Anisotropic Rabi model: bounds on ⟨a†a⟩

A doublet (σz = ±1, σ₊ = σ₋† = |↑⟩⟨↓|) couples to an untruncated oscillator a. In units of a's quantum,
H = a†a + 0.5σz + (aσ₊ + a†σ₋) + 0.6(a†σ₊ + aσ₋).
Enclose ⟨a†a⟩ in the lowest of the states that H connects to |0,↓⟩ (no quanta).

Bounds are rounded outwards (lower ones down, upper ones up), and pivots are rounded down. Widths come from the printed numbers.

aσ₊ annihilates |0,↓⟩, and a†σ₊ and a†σ₋ alternately generate |0,↓⟩, |1,↑⟩, |2,↓⟩, |3,↑⟩, |4,↓⟩, …. In this chain d(n) = ⟨n|H|n⟩ and β(n) = ⟨n−1|H|n⟩², counting sites from 0.
|2j,↓⟩: d(2j) = 2j − 0.5, β(2j) = 2j.
|2j+1,↑⟩: d(2j+1) = (2j+1) + 0.5 = 2j + 1.5, β(2j+1) = 0.36(2j+1).
Thus d = −0.5, 1.5, 1.5, 3.5, 3.5, 5.5, 5.5, 7.5, … and β = 0, 0.36, 2, 1.08, 4, 1.8, 6, 2.52, ….

The lowest state is a trial state for H + εa†a, whose lowest level therefore obeys E(ε) ≤ E(0) + ε⟨a†a⟩. So E(0) is needed from above, and E(±ε) from below. The state ψ = (100, −48, 34, −11, 5, −1) has Σψ² = 13607 and Σdψ² = −5000 + 3456 + 1734 + 423.5 + 87.5 + 5.5 = 706.5, and the links subtract 2(4800√0.36 + 1632√2 + 374√1.08 + 55√4 + 5√1.8) ≥ 11386.7, so ⟨H⟩ ≤ (706.5 − 11386.7)/13607 ≤ −0.7849. Its own value of a†a, (2304 + 2312 + 363 + 100 + 5)/13607 ≈ 0.374, is no bound.

For ε = 0.05, d(2j) = 2.1j − 0.5 and d(2j+1) = 2.1j + 1.55. For any weight q > 0, a link can lower the energy by at most qψ(n)² + (β/q)ψ(n−1)², by a completed square. So H ≥ diag R, with R(n) = d(n) − q(n) − β(n+1)/q(n+1) and q(0) = 0. The weights q(2j) = 0.8(2j) and q(2j+1) = 0.8(2j+1) give
R(2j) = 2.1j − 0.5 − 0.8(2j) − 0.45 = 0.5j − 0.95,
R(2j+1) = 2.1j + 1.55 − 0.8(2j+1) − 1.25 = 0.5j − 0.5.
Beyond site 5, R(n) ≥ R(6) = 0.55 ≥ x = −0.7679, so there the pivots of H − x, eliminated inwards by p(n) = d(n) − x − β(n+1)/p(n+1), are at least q(n). From q(6) = 4.8, rounding down:
p(5): 6.5179 − 6/4.8 → 5.2679
p(4): 4.4679 − 1.8/5.2679 → 4.1262
p(3): 4.4179 − 4/4.1262 → 3.4484
p(2): 2.3679 − 1.08/3.4484 → 2.0547
p(1): 2.3179 − 2/2.0547 → 1.3445
p(0): 0.2679 − 0.36/1.3445 → 0.0001
All are positive, so E(0.05) ≥ −0.7679.

For ε = −0.05, d(2j) = 1.9j − 0.5 and d(2j+1) = 1.9j + 1.45. The same q gives R(2j) = 0.3j − 0.95 and R(2j+1) = 0.3j − 0.6. Beyond site 5, R(n) ≥ R(6) = −0.05 ≥ x = −0.8058, and from q(6) = 4.8:
p(5): 6.0558 − 6/4.8 → 4.8058
p(4): 4.1058 − 1.8/4.8058 → 3.7312
p(3): 4.1558 − 4/3.7312 → 3.0837
p(2): 2.2058 − 1.08/3.0837 → 1.8555
p(1): 2.2558 − 2/1.8555 → 1.1779
p(0): 0.3058 − 0.36/1.1779 → 0.0001
So E(−0.05) ≥ −0.8058.

Hence ⟨a†a⟩ ≥ (−0.7679 + 0.7849)/0.05 = 0.34 and ⟨a†a⟩ ≤ (−0.7849 + 0.8058)/0.05 = 0.418. With more digits in the energies, and ⟨a†a⟩ ≈ 0.376 as the scale:
last site kept | ε | lower | upper | width/⟨a†a⟩
2 | ±0.1 | −0.02 | 0.80 | 2.2
2 | ±0.01 | −3.15 | 3.91 | 19
2 | ±0.001 | −34.9 | 35.6 | 188
5 | ±0.1 | 0.32 | 0.45 | 0.35
5 | ±0.01 | 0.354 | 0.399 | 0.12
5 | ±0.001 | 0.21 | 0.54 | 0.88
10 | ±0.1 | 0.32 | 0.45 | 0.35
10 | ±0.01 | 0.370 | 0.383 | 0.035
10 | ±0.001 | 0.3758 | 0.3771 | 0.0035

The curvature −E″(0) ≈ 1.2 adds about 1.2|ε| to the width at small ε, while errors in the energies are divided by |ε|. From the row with last site 10 and ε = ±0.001, 0.3758 ≤ ⟨a†a⟩ ≤ 0.3771.